Three qubits on a chain with Heisenberg exchange, and one mode with anisotropic coupling

With Pauli matrices X, Y, Z and an untruncated oscillator a, in units of a's quantum,
H = Z₁ + Z₂ + Z₃ − 0.25(X₁X₂ + Y₁Y₂ + Z₁Z₂ + X₂X₃ + Y₂Y₃ + Z₂Z₃) + a†a + [(0.5(X₁ − X₃) + 0.25i(Y₁ − Y₃))a† + h.c.].
Bound the ground energy E from below, by sums of squares and by constraints on the ground state's moments.

Bounds are rounded outwards (lower ones down, upper ones up). Gaps and percentages come from the printed numbers, unless stated otherwise.

H is real and commutes with Z₁Z₂Z₃(−1)^(a†a) and the relabelling (3 → 1, 1 → 3, a → −a). A Ritz state with up to 8 quanta gives E ≤ −3.8383702, which is S ≈ 0.338 below the uncoupled level at −3.500. Dropping the square A†A with A = 0.5(X₁ − X₃) + 0.25i(Y₁ − Y₃) + a leaves −0.625 + 1.25(Z₁ + Z₃) + Z₂ − 0.25(X₁X₂ + Y₁Y₂ + Z₁Z₂ + X₂X₃ + Y₂Y₃ + Z₂Z₃) + 0.5X₁X₃ + 0.125Y₁Y₃, so E ≥ −4.6487, a gap of 2.4 S.

Any other squares A†A may be dropped too, if what remains acts on the qubits alone. Letting A combine a, a† and qubit operators of the same symmetry gives −3.8599, closing 97% of that gap. Further terms in A, the best pair first, with the runners-up in brackets:
X₁Z₂X₃a and X₁Z₂X₃a†: −3.8416, 99.6% closed (in their place, the pair with X₁X₃a would reach about −3.8417 and that with Z₁Z₃a −3.8428).

Pruned and rounded, such a certificate is H = R + Σ Qᵢⱼvᵢ†vⱼ, with Q positive semidefinite and given by its lower triangle:
v = (X₁ − X₃, i(Y₁ − Y₃), a, a†),
Q = [0.36; −0.3, 0.3; 0.23, −0.03, 0.73; 0.27, −0.28, 0, 0.27].
Expanding reproduces H's terms with oscillators, here up to adjoints and relabelling:
X₁a: 0.23 + 0.27 = 0.5
iY₁a: 0.03 − 0.28 = −0.25
a†a: 0.73 + 0.27 = 1
What remains is R = −1.59 + 0.4(Z₁ + Z₃) + Z₂ − 0.25(X₁X₂ + Y₁Y₂ + Z₁Z₂ + X₂X₃ + Y₂Y₃ + Z₂Z₃) + 0.72X₁X₃ + 0.6Y₁Y₃, whose lowest eigenvalue gives E ≥ −3.91. This short version closes 91% of the first gap.

Allowing every A that is linear in the oscillator is the same as minimizing ⟨H⟩ over moments of degree 2 with all ⟨A†A⟩ ≥ 0, and gives −3.838459. An eigenstate also has ⟨[H, O]⟩ = 0, which that optimum violates. Of the most violated cases, these four gain most, with shares from unrounded bounds:
[H, X₁a] = −0.5 + 0.25Z₁ + 0.5X₁X₃ + 0.25iX₁Y₃ − X₁a + 2iY₁a − 0.5i(Y₁Z₂a − Z₁Y₂a) − 0.5(Z₁a² − Z₁a†a) has the mean 9.7e-4. Imposed alone, it closes under 1% of what is left.
[H, X₁Z₂a] = −0.5Z₂ + 0.25Z₁Z₂ + 0.5X₁Z₂X₃ + 0.25iX₁Z₂Y₃ − 0.5i(Y₁a − Y₂a) − X₁Z₂a + 2iY₁Z₂a − 0.5i(X₁X₂Y₃a − X₁Y₂X₃a) − 0.5(Z₁Z₂a² − Z₁Z₂a†a) has the mean −9.7e-4. Imposed alone, it closes under 1% of what is left.
[H, iY₁Z₂Z₃a] = 0.25Z₂Z₃ + 0.25iY₁Z₂X₃ − 0.5(Y₁Z₂Y₃ + Z₁Z₂Z₃) − 0.5(X₁Z₃a − X₂Z₃a) + 2X₁Z₂Z₃a − iY₁Z₂Z₃a − 0.5i(Y₁Z₂X₃a² − Y₁Z₂X₃a†a) − Y₁Z₂Y₃a² − Y₁Z₂Y₃a†a − Z₁Z₂Z₃a² − Z₁Z₂Z₃a†a has the mean −9.7e-4. Imposed alone, it closes under 1% of what is left.
[H, iY₁Z₃a] = 0.25Z₃ + 0.25iY₁X₃ − 0.5(Y₁Y₃ + Z₁Z₃) + 2X₁Z₃a − iY₁Z₃a − 0.5(X₁Z₂Z₃a + Y₁X₂Y₃a − Y₁Y₂X₃a − Z₁X₂Z₃a) − 0.5i(Y₁X₃a² − Y₁X₃a†a) − Y₁Y₃a² − Y₁Y₃a†a − Z₁Z₃a² − Z₁Z₃a†a has the mean 9.7e-4. Imposed alone, it closes under 1% of what is left.
A ground state has ⟨O†[H, O]⟩ ≥ 0 as well, since O cannot lower its energy. One case limits the fourth moment:
O = a²: ⟨X₁a†²a − X₃a†²a + 0.5i(Y₁a†²a − Y₃a†²a) + 2a†²a²⟩ ≤ 0.

In the table O runs over the products whose commutator fits the degree, and ⟨Oᵢ†[H, Oⱼ]⟩ is a positive matrix. A row keeps the bound from a subset of its constraints if that came out higher.
constraints | moments | lower bound | gap/S | time
degree 2: squares | 59 | −3.838459 | 2.6e-4 | 10 ms
and [H, O] | 59 | −3.838385 | 4.4e-5 | 10 ms
and O†[H, O] | 59 | −3.838385* | 4.4e-5 | 90 ms
degree 4: squares alone | 137 | −3.838459 | 2.6e-4 | 60 ms
and O†[H, O] for O = a² | 137 | −3.838386 | 4.7e-5 | 50 ms
and [H, O] | 137 | −3.8383720 | 5.3e-6 | 80 ms
and O†[H, O] | 137 | −3.8383720* | 5.3e-6 | 1 s
*Proved, but the solver was too inaccurate to tell whether these constraints give more.
Squares of degree 4 alone gain nothing, as their quartic terms cannot cancel. The solver's residuals are bounded with the ground state's ‖aᵏψ‖ ≤ 1.5ᵏ, which follows from taking those powers for O. Maximizing ⟨H⟩ under the last row's constraints gives E ≤ −3.838326 with no trial state.

With ⟨H⟩ held below the Ritz bound, the sixth row encloses these moments of the equal mixture of ground states:
moment | first row's optimum (uncertified) | proved
⟨Z₁⟩ | −0.897 | [−0.8976, −0.8975]
⟨Z₂⟩ | −1.000 | [−0.9999, −0.9998]
⟨X₁X₂⟩ | −0.004 | [−0.0042, −0.0041]
⟨Y₁Y₂⟩ | 0.006 | [0.0056, 0.0057]
⟨Z₁Z₂⟩ | 0.897 | [0.8975, 0.8976]
⟨X₁a⟩ | −0.265 | [−0.2649, −0.2648]
⟨iY₁a⟩ | 0.189 | [0.1891, 0.1892]
⟨a²⟩ | 0.171 | [0.1702, 0.1704]
⟨a†a⟩ | 0.125 | [0.1249, 0.1251]